Bounds on the addition energy of a 12-site piece of the triangular lattice in the Hubbard model

The sites, with one orbital each, lie on a triangular grid:

   1   2   3       4
 5       6   7   8   9
  10  11  12

The 17 nearest-neighbour bonds are 1–2–3, 6–7–8–9, 10–11–12, 1–5, 2–6, 3–6, 3–7, 4–8, 4–9, 5–10, 6–11, 6–12 and 7–12. The Hamiltonian is H = −Σ tᵢⱼhᵢⱼ + U Σ nᵢ↑nᵢ↓, where hᵢⱼ = Σσ (c†ᵢσ cⱼσ + h.c.) hops along a bond. The hopping tᵢⱼ is 0.3 on 1–5 and 5–10, and 1 on the other bonds, with U = 12.

E(N) is the lowest energy of this finite lattice model with N electrons and any spin. We bound Δ = E(12) + E(10) − 2E(11).

Bounds are rounded outwards (lower ones down, upper ones up). Differences and percentages come from the printed numbers.

The one-electron levels are −3.355, −2.080, −1.414, −0.883, −0.098, 0, 0.430, 1, 1.169, 1.414, 1.633 and 2.184, so 11 free electrons leave an open shell, with one in the orbital at 0. Site by site, the frontier orbital is (0.50, 0, −0.50, 0, 0, 0, 0, 0, 0, −0.50, 0, 0.50) at 0.

energy | N = 10 | N = 11 | N = 12 | second difference
free electrons | −15.660 | −15.660 | −15.660 | 0.000
least interaction energy | 0 | 0 | 0 | 0
best determinant found (upper bounds) | −5.305 | −3.936 | −2.011 | 0.556
Lanczos vector (upper bounds) | −7.533 | −5.426 | −2.661 | 0.658

The Lanczos vectors have spins 0, 1/2 and 0. To prove Δ > 0, lower bounds on E(10) and E(12) must add up to more than 2×(−5.426) = −10.852. For each N we minimize ⟨H⟩ over moments for which ⟨A†B⟩ is a positive semidefinite matrix and ⟨A†(Σnᵢ − N)⟩ = 0, averaging over the four permutations of the sites that preserve H, and verify the dual solution in interval arithmetic. For N = 11 every multiplet has a member with total Sᶻ = ½, so that is fixed too. Rung 0 draws A and B from 1, cᵢσ, nᵢ, nᵢ↑nᵢ↓, cᵢ↑cᵢ↓ and the spins Sᵢ, and each later rung adds a family, all together with adjoints, spin-rotated images and i ↔ j.

rung | added | most moments | seconds | E(10) ≥ | E(11) ≥ | E(12) ≥ | Δ ≥ | Δ ≤
0 | – | 467 | 0.3 | −15.613 | −15.575 | −14.905 | −19.666 | 20.956
1 | nᵢ↓cᵢ↑ on the 12 sites | 669 | 0.4 | −9.112 | −7.141 | −4.433 | −2.693 | 4.088
2 | Sᶻᵢcⱼ↑ + S⁻ᵢcⱼ↓ on the 17 bonds | 1762 | 4.7 | −8.213 | −6.177 | −3.136 | −0.497 | 2.160
3 | Sᶻᵢcₖ↑ + S⁻ᵢcₖ↓ on the 18 pairs i, k two bonds apart | 3920 | 37 | −8.016 | −5.963 | −2.910 | −0.074 | 1.732

No rung decides the sign of Δ, which the trial states put at 0.658. The last brackets on the three energies are 0.483, 0.537 and 0.249 wide, which makes that on Δ 1.806 wide, or 274% of the trial states' |Δ|.

Rung 2 gives these bounds when it is told less about the sector.

rung 2 with | E(10) ≥ | E(11) ≥ | E(12) ≥ | Δ ≥ | Δ ≤
no condition on Sᶻ | −8.213 | −6.193 | −3.136 | −0.497 | 2.192
only ⟨Σnᵢ⟩ = N | −8.213 | −6.193 | −3.136 | −0.497 | 2.192

These are some of the last rung's uncertified moments, with the symmetry-averaged trial states' in brackets.

moment | N = 10 | N = 11 | N = 12
⟨n₁⟩ | 0.956 (0.975) | 0.975 (0.984) | 1.000 (1.000)
⟨n₂⟩ | 0.848 (0.874) | 0.907 (0.904) | 1.001 (1.003)
⟨n₃⟩ | 0.824 (0.841) | 0.874 (0.864) | 0.998 (0.995)
⟨n₄⟩ | 0.776 (0.740) | 0.976 (0.982) | 0.999 (0.997)
⟨n₅⟩ | 0.994 (0.998) | 0.997 (0.999) | 1.000 (1.000)
⟨n₆⟩ | 0.683 (0.659) | 0.748 (0.699) | 1.001 (0.999)
⟨n₇⟩ | 0.794 (0.809) | 0.863 (0.872) | 1.002 (1.006)
Σ⟨nᵢ↑nᵢ↓⟩ | 0.168 (0.173) | 0.194 (0.189) | 0.235 (0.210)

Around other electron numbers, rung 2 gives:

N | E(N) ≥ | E(N) ≤ | Δ ≥ | trial Δ | Δ ≤
7 | −10.712 | −10.190 | – | – | –
8 | −10.412 | −9.840 | −0.602 | 0.600 | 1.744
9 | −9.570 | −8.890 | −0.845 | 0.407 | 1.767
10 | −8.213 | −7.533 | −0.681 | 0.750 | 2.110
11 | −6.177 | −5.426 | −0.497 | 0.658 | 2.160
12 | −3.136 | −2.661 | 5.241 | 6.827 | 7.777
13 | 6.096 | 6.931 | −0.479 | 0.840 | 2.510
14 | 16.519 | 17.363 | −1.110 | 0.498 | 2.186
15 | 27.520 | 28.293 | – | – | –